A three-state model of the dipole moment μ_z of HCNH⁺, bounded by hand

HCNH⁺ is linear, in the order H–C–N–H′ along z. It has C–H = 1.10 Å, C–N = 1.14 Å and N–H′ = 1.03 Å. Take the Coulomb Hamiltonian Ĥ of 8 electrons (6 more are frozen) in 8 orbitals: 4σ² 5σ² 1π⁴ of Hartree–Fock (RHF) in cc-pVDZ, and the lowest 4 of the 5 virtual combinations closest to the STO-3G space. A is the dipole moment μ_z, Σqz over all charges q, about the centre of nuclear charge (in D).

Keep only the RHF determinant Φ and the normalized parts 1π² → 2π² of ĤΦ and 1π → 2π of AΦ. In that order, rounding defines a finite model. With rows separated by semicolons, the energy above Φ's, in 0.01 Eh, is
H = [0, 32, 0; 32, 138, 16; 0, 16, 80],
and A = −0.614 + 0.1B, with
B = [0, 0, 53; 0, 33, 64; 53, 64, 17].
Enclose ⟨B⟩ in the lowest eigenvector ψ of H, whose eigenvalue is E₀. Bounds are rounded outwards.

The bounds on s² and 2sΔ, and the second proof's energy U, are rounded up before they are used. Widths and the percentage come from the printed numbers.

Without its first row and column, H has Gershgorin discs that start at 138 − 16 = 122 and 80 − 16 = 64. By interlacing, its second eigenvalue is at least β = 64. The discs of B give −100 ≤ B ≤ 134. A trial vector with mean energy U and variance σ² is within an angle of ψ whose sine s obeys s² ≤ σ²/(σ² + (β − U)²). If B has mean b and variance Δ² in it, splitting ψ along and across it gives b − 2sΔ − s²(b + 100) ≤ ⟨B⟩ ≤ b + 2sΔ + s²(134 − b).

Φ itself has U = b = 0, σ² = 32² = 1024 and Δ² = 53² = 2809. So s² ≤ 1024/(1024 + 64²) ≈ 0.200, 2sΔ ≤ 47.5, and ⟨B⟩ lies in [−68, 75].

First-order perturbation theory gives (1, −32/138, 0/80), and 20 times that rounds to v = (20, −5, 0). Then v·v = 425, Hv = (−160, −50, −80) and Bv = (0, −165, 740), so U = −2950/425 ≈ −6.9412, σ² = 34500/425 − U² ≈ 32.997, b = 825/425 ≈ 1.941 and Δ² = 574825/425 − b² ≈ 1349. So s² ≤ 32.997/(32.997 + 70.941²) ≈ 0.00652, 2sΔ ≤ 5.94, and ⟨B⟩ lies in [−5, 9].

Correcting each entry but the first by its residual over H_ii − U gives (20, −5 + 84.7/144.9, 80/86.9), and 5 times that rounds to v = (100, −22, 5). Then v·v = 10509, Hv = (−704, 244, 48) and Bv = (265, −406, 3977), so U = −75528/10509 ≈ −7.18698, σ² = 557456/10509 − U² ≈ 1.3929, b = 55317/10509 ≈ 5.264 and Δ² = 16051590/10509 − b² ≈ 1500. So s² ≤ 1.3929/(1.3929 + 71.187²) ≈ 0.000275, 2sΔ ≤ 1.29, and ⟨B⟩ lies in [3.9, 6.6].

Correcting each entry but the first by its residual over H_ii − U gives (100, −22 − 85.9/145.2, 5 − 83.9/87.2), and 5 times that rounds to v = (500, −113, 20). Then v·v = 263169, Hv = (−3616, 726, −208) and Bv = (1060, −2449, 19608), so U = −1894198/263169 ≈ −7.1976487, σ² = 13645796/263169 − U² ≈ 0.045690, b = 1198897/263169 ≈ 4.556 and Δ² = 391594865/263169 − b² ≈ 1467. So s² ≤ 0.045690/(0.045690 + 71.198²) ≈ 9.02×10⁻⁶, 2sΔ ≤ 0.231, and ⟨B⟩ lies in [4.32, 4.79].

A second proof needs no gap. If H + λB − L is positive, its mean in ψ gives λ⟨B⟩ ≥ L − E₀ ≥ L − U, with U = −7.19764 from the last v. Each L is just under the lowest eigenvalue of H + λB, found numerically, at the best of 12 round λ of each sign. For λ = 0.005 and L = −7.17521 that matrix is [7.17521, 32, 0.265; 32, 145.34021, 16.32; 0.265, 16.32, 87.26021]. Eliminating from the last row up, exactly but shown rounded, leaves [7.174405, 31.950438; 31.950438, 142.287932], and finally 7.174405 − 31.950438²/142.287932 ≈ 6×10⁻⁶. All pivots are positive, so ⟨B⟩ ≥ (−7.17521 + 7.19764)/0.005 = 4.486.

For λ = −0.005 and L = −7.22164 that matrix is [7.22164, 32, −0.265; 32, 145.05664, 15.68; −0.265, 15.68, 87.13664]. Eliminating from the last row up, exactly but shown rounded, leaves [7.220834, 32.047686; 32.047686, 142.235067], and finally 7.220834 − 32.047686²/142.235067 ≈ 1×10⁻⁵. All pivots are positive, so ⟨B⟩ ≤ (−7.22164 + 7.19764)/(−0.005) = 4.8.

The second proof's interval is 1.5 times narrower than the first proof's best. Together they put ⟨B⟩ in [4.486, 4.79], and this model's ⟨A⟩ in [−0.1654, −0.135] D. Diagonalization (uncertified) gives E₀ = −7.19798, a second eigenvalue of 76.6 against β = 64, and ⟨B⟩ = 4.643, of whose size the width is 6.5%. With all ¹A₁ states of these orbitals, ⟨A⟩ would be −0.25; the bounds cover neither the truncation nor the rounding.